A one-dimensional cluster A₂BC with contact forces

The real line holds two bosons A of mass 3, one particle B of mass 1 and one particle C of mass 1. H = Σpᵢ²/2mᵢ + Σgᵢⱼδ(xᵢ − xⱼ) over six pairs (ħ = 1), where g(AA) = −3, g(AB) = −2, g(AC) = −3 and g(BC) = −4. Is A₂BC stable, and where is the bottom E of its spectrum?

Decimal bounds, including those on the margin of stability, are rounded outwards (lower ones down, upper ones up). Percentages come from the printed bounds.

A pair of reduced mass μ has the cusp exp(−κ|x|), with κ = −μg: κ(AA) = 3 × 3/2 = 9/2, κ(AB) = 2 × 3/4 = 3/2, κ(AC) = 3 × 3/4 = 9/4 and κ(BC) = 4 × 1/2 = 2. So A₂ is bound at −½ × 9/2 × 3 = −27/4, AB is bound at −½ × 3/2 × 2 = −3/2, AC is bound at −½ × 9/4 × 3 = −27/8 and BC is bound at −½ × 2 × 4 = −4.

Hall–Post: the internal kinetic energy is the sum of the pairs' relative ones with weights (mᵢ + mⱼ)/8, and each weight divides that pair's energy. That gives E ≥ −(27/4)/(3/4) − 2 × (3/2)/(1/2) − 2 × (27/8)/(1/2) − 4/(1/4) = −89/2 = −44.5000.

Barta: E is at least the least Hψ/ψ of any positive ψ. The product ψ of the six cusps cancels every δ, and decays in each gap at the rate a = Σκ of the pairs spanning it. With vᵢ = −∂ᵢ ln ψ/mᵢ, the six orderings up to reflection have
ordering | a | v | Hψ/ψ = −Σ½mv² | probability
AABC | 33/4, 15/2, 13/2 | −11/4, 1/4, 1, 13/2 | −363/32 − 3/32 − 1/2 − 169/8 = −529/16 | 0.1734
AACB | 33/4, 15/2, 5 | −11/4, 1/4, 5/2, 5 | −363/32 − 3/32 − 25/8 − 25/2 = −433/16 | 0.2254
ABAC | 33/4, 41/4, 13/2 | −11/4, −2, 5/4, 13/2 | −363/32 − 2 − 75/32 − 169/8 = −589/16 | 0.1269
ABCA | 33/4, 41/4, 33/4 | −11/4, −2, 2, 11/4 | −363/32 − 2 − 2 − 363/32 = −427/16 | 0.1000
ACAB | 33/4, 41/4, 5 | −11/4, −2, 7/4, 5 | −363/32 − 2 − 147/32 − 25/2 = −487/16 | 0.1649
BAAC | 5, 41/4, 13/2 | −5, −7/4, 5/4, 13/2 | −25/2 − 147/32 − 75/32 − 169/8 = −649/16 | 0.2094
The least value, in BAAC, proves E ≥ −649/16 = −40.5625. The probabilities go as 1/Πa, and averaging with their unrounded values gives E ≤ −32.6856.

The v need not be a gradient. Squaring ∂ᵢ + mᵢvᵢ proves E ≥ −max Σ½mv² whenever the separation speeds of two neighbours, before and after their exchange, add up to at least −2g: 6 for AA, 4 for AB, 6 for AC and 8 for BC. The optimum rounds to this, with v reversed and negated in mirror images.
ordering | v | Σ½mv²
AABC | −2.79, 0.21, 1.34, 6.39 | 33.05615
AACB | −2.92, 0.08, 2.77, 5.72 | 32.99485
ABAC | −2.77, −1.56, 1.31, 5.95 | 33.00155
ABCA | −3.05, −2.19, 1.81, 3.17 | 33.0632
ACAB | −3.07, −1.43, 1.88, 5.02 | 33.0616
BAAC | −4.49, −1.7, 1.3, 5.66 | 32.96785
In BAAC, for instance, BA has 2.79 + 1.21 = 4 with ABAC, AA has 2 × 3 = 6 and AC has 4.36 + 1.64 = 6 with BACA. Hence E ≥ −33.0632.

For an upper bound, let the rate in a gap depend freely on the two groups that it separates: a = 8.6 for A–ABC, 5 for B–A₂C, 6.1 for C–A₂B, 7.8 for A₂–BC and 10.3 for AB–AC.
ordering | probability | v | Σ½mv² | contacts Σga
AABC | 0.1742 | −43/15, 4/15, 1.7, 6.1 | 32.48 | −25.8 − 15.6 − 24.4 = −65.8
AACB | 0.2125 | −43/15, 4/15, 2.8, 5 | 28.85 | −25.8 − 23.4 − 20 = −69.2
ABAC | 0.1319 | −43/15, −1.7, 1.4, 6.1 | 35.32 | −17.2 − 20.6 − 18.3 = −56.1
ABCA | 0.0936 | −43/15, −1.7, 1.7, 43/15 | 27.54 | −17.2 − 41.2 − 25.8 = −84.2
ACAB | 0.1609 | −43/15, −1.7, 53/30, 5 | 30.95 | −25.8 − 30.9 − 10 = −66.7
BAAC | 0.2269 | −5, −53/30, 1.4, 6.1 | 38.73 | −10 − 30.9 − 18.3 = −59.2
The unrounded entries give E ≤ −32.8182, and sums of 3, 8 and 24 such functions, with identical particles told apart and then symmetrized, give −32.8551, −32.8894 and −32.8982 (1.1 s).

Against E ≤ −32.8982, relative gaps are 35% for Hall–Post, 23% for Barta and 0.36% for the unrounded v, whose bound is −33.0159 (20 ms). Uncertified, the optimum's multipliers (and the trial state) give probability 0.253 (0.238) to BAAC, 0.195 (0.205) to AACB and 0.175 (0.173) to AABC, the trial state's three likeliest orderings, while ⟨δ⟩ is 5.59 (5.63) for AA, 3.27 (3.30) for AB, 3.90 (3.86) for AC and 3.20 (3.15) for BC.

The same bound on the fragments gives thresholds of at least −17.7546 for B + A₂C, −12 for C + A₂B, at least −11.8128 for A + ABC, −43/4 for A₂ + BC and −39/8 for AB + AC. So A₂BC is stable, by at least 15.1436, or about 46% of |E|.